Concavity in a coupling for the spin-1/2 XXZ model on a graph of six sites and ten bonds

The bonds ⟨ij⟩ are 1–2, 1–3, 2–3, 2–4, 2–5, 3–4, 3–5, 3–6, 4–5, 5–6. H = Σ J [Δ SᵢᶻSⱼᶻ − SᵢˣSⱼˣ − SᵢʸSⱼʸ], in the sector whose total Sᶻ is N below its maximum. Bound the lowest eigenvalue E(Δ) over the whole range given, and at its midpoint the ground-state mean O of dH/dΔ, which is Σ J SᵢᶻSⱼᶻ.
  (a) N = 3; J = 4; 0 ≤ Δ ≤ 2
  (b) N = 3; J = 4; −1 ≤ Δ ≤ 3
  (c) N = 3; J = 4 on 1–3, 3–6 and 16 elsewhere; 1 ≤ Δ ≤ 3

Bounds are rounded outwards (lower ones down, upper ones up). Percentages come from the rounded numbers as printed.

(a) No off-diagonal element is positive, so by Perron–Frobenius some ground state is nonnegative and has every symmetry. Up to the site permutation (1 6)(2 5), and flipping all spins, the amplitudes (with their weights) are ψ₁ on ↓↓↓↑↑↑ (4), ψ₂ on ↓↓↑↑↓↑ (4), ψ₃ on ↓↓↑↑↑↓ (4), ψ₄ on ↓↑↓↑↓↑ (4), ψ₅ on ↓↑↓↑↑↓ (2), ψ₆ on ↓↑↑↓↑↓ (2). The weight w counts the configurations that share an amplitude. H is symmetric for the squared norm Σ wψ², and ⟨H⟩ = Σ wψ(Hψ)/Σ wψ². On the amplitudes, H acts as
  (Hψ)₁ = −2ψ₁ − 4ψ₂ − 2ψ₃ − 2ψ₄
  (Hψ)₂ = −4ψ₁ − 2Δψ₂ − 2ψ₃ − 4ψ₄ − 2ψ₆
  (Hψ)₃ = −2ψ₁ − 2ψ₂ + (−2 − 2Δ)ψ₃ − 2ψ₄ − 2ψ₅ − 2ψ₆
  (Hψ)₄ = −2ψ₁ − 4ψ₂ − 2ψ₃ + (−2 − 4Δ)ψ₄ − 2ψ₅ − 2ψ₆
  (Hψ)₅ = −4ψ₃ − 4ψ₄ − 2ψ₆
  (Hψ)₆ = −4ψ₂ − 4ψ₃ − 4ψ₄ − 2ψ₅ − 4Δψ₆

For any positive ψ, the lowest level is a weighted average of the entry-by-entry ratios Hψ/ψ, as the overlap of ψ with that nonnegative ground state shows. So the least ratio is a lower bound (Barta). Barta's bound at the two ends:
  at Δ = 0, ψ = (35, 43, 42, 49, 38, 50) gives Hψ = (−424, −520, −514, −600, −464, −612) and E ≥ −600/49 ≥ −12.25
  at Δ = 2, ψ = (21, 36, 34, 56, 27, 58) gives Hψ = (−366, −636, −600, −984, −476, −1022) and E ≥ −53/3 ≥ −17.67
A minimum of linear functions is concave, so in between E lies above the chord through these bounds: E ≥ −12.25 − 2.71Δ.

The trial state (4, 6, 6, 8, 5, 8) gives
  E ≤ [−960 − 1824 − 1776 − 2752 − 720 − 1440 + (−288 − 288 − 1024 − 512)Δ]/(64 + 144 + 144 + 256 + 50 + 128) = (−9472 − 2112Δ)/786,
so −14.960 ≤ E(1) ≤ −14.73. The midpoint's ground state is a trial state at both ends, so E(midpoint ± s) ≤ E(midpoint) ± sO. Thus (−17.67 + 14.73) ≤ O ≤ (−14.73 + 12.25), or −2.940 ≤ O ≤ −2.480. Numerically (uncertified) E(1) ≈ −14.744 and O ≈ −2.714, so the range is 17% of |O|.

(b) Now
  (Hψ)₁ = −2ψ₁ − 4ψ₂ − 2ψ₃ − 2ψ₄
  (Hψ)₂ = −4ψ₁ − 2Δψ₂ − 2ψ₃ − 4ψ₄ − 2ψ₆
  (Hψ)₃ = −2ψ₁ − 2ψ₂ + (−2 − 2Δ)ψ₃ − 2ψ₄ − 2ψ₅ − 2ψ₆
  (Hψ)₄ = −2ψ₁ − 4ψ₂ − 2ψ₃ + (−2 − 4Δ)ψ₄ − 2ψ₅ − 2ψ₆
  (Hψ)₅ = −4ψ₃ − 4ψ₄ − 2ψ₆
  (Hψ)₆ = −4ψ₂ − 4ψ₃ − 4ψ₄ − 2ψ₅ − 4Δψ₆

Barta's bound at the two ends:
  at Δ = −1, ψ = (1, 1, 1, 1, 1, 1) gives Hψ = (−10, −10, −10, −10, −10, −10) and E ≥ −10
  at Δ = 3, ψ = (14, 27, 25, 48, 19, 50) gives Hψ = (−282, −560, −516, −996, −392, −1038) and E ≥ −20.76
The chord gives E ≥ −12.69 − 2.69Δ.

The trial state (4, 6, 6, 8, 5, 8) gives
  E ≤ [−960 − 1824 − 1776 − 2752 − 720 − 1440 + (−288 − 288 − 1024 − 512)Δ]/(64 + 144 + 144 + 256 + 50 + 128) = (−9472 − 2112Δ)/786,
so −15.380 ≤ E(1) ≤ −14.73. The ends then give (−20.76 + 14.73)/2 ≤ O ≤ (−14.73 + 10)/2, or −3.015 ≤ O ≤ −2.365. Numerically E(1) ≈ −14.744 and O ≈ −2.714, so the range is 24% of |O|.

(c) Now
  (Hψ)₁ = −8ψ₁ − 16ψ₂ − 2ψ₃ − 8ψ₄
  (Hψ)₂ = −16ψ₁ − 8Δψ₂ − 8ψ₃ − 16ψ₄ − 2ψ₆
  (Hψ)₃ = −2ψ₁ − 8ψ₂ + (−8 − 2Δ)ψ₃ − 2ψ₄ − 8ψ₅ − 8ψ₆
  (Hψ)₄ = −8ψ₁ − 16ψ₂ − 2ψ₃ + (−8 − 16Δ)ψ₄ − 8ψ₅ − 8ψ₆
  (Hψ)₅ = −16ψ₃ − 16ψ₄ − 6Δψ₅ − 8ψ₆
  (Hψ)₆ = −4ψ₂ − 16ψ₃ − 16ψ₄ − 8ψ₅ − 10Δψ₆

Barta's bound at the two ends:
  at Δ = 1, ψ = (17, 25, 18, 37, 25, 29) gives Hψ = (−868, −1266, −920, −1892, −1262, −1470) and E ≥ −1892/37 ≥ −51.14
  at Δ = 3, ψ = (12, 23, 12, 50, 22, 29) gives Hψ = (−888, −1698, −884, −3696, −1620, −2130) and E ≥ −74
The chord gives E ≥ −39.71 − 11.43Δ.

The trial state (3, 5, 3, 9, 5, 6) gives
  E ≤ [−2184 − 4560 − 2112 − 9720 − 2400 − 3024 + (−800 − 72 − 5184 − 300 − 720)Δ]/(36 + 100 + 36 + 324 + 50 + 72) = (−24000 − 7076Δ)/618,
so −62.570 ≤ E(2) ≤ −61.73. The ends then give (−74 + 61.73) ≤ O ≤ (−61.73 + 51.14), or −12.270 ≤ O ≤ −10.590. Numerically E(2) ≈ −61.741 and O ≈ −11.509, so the range is 15% of |O|.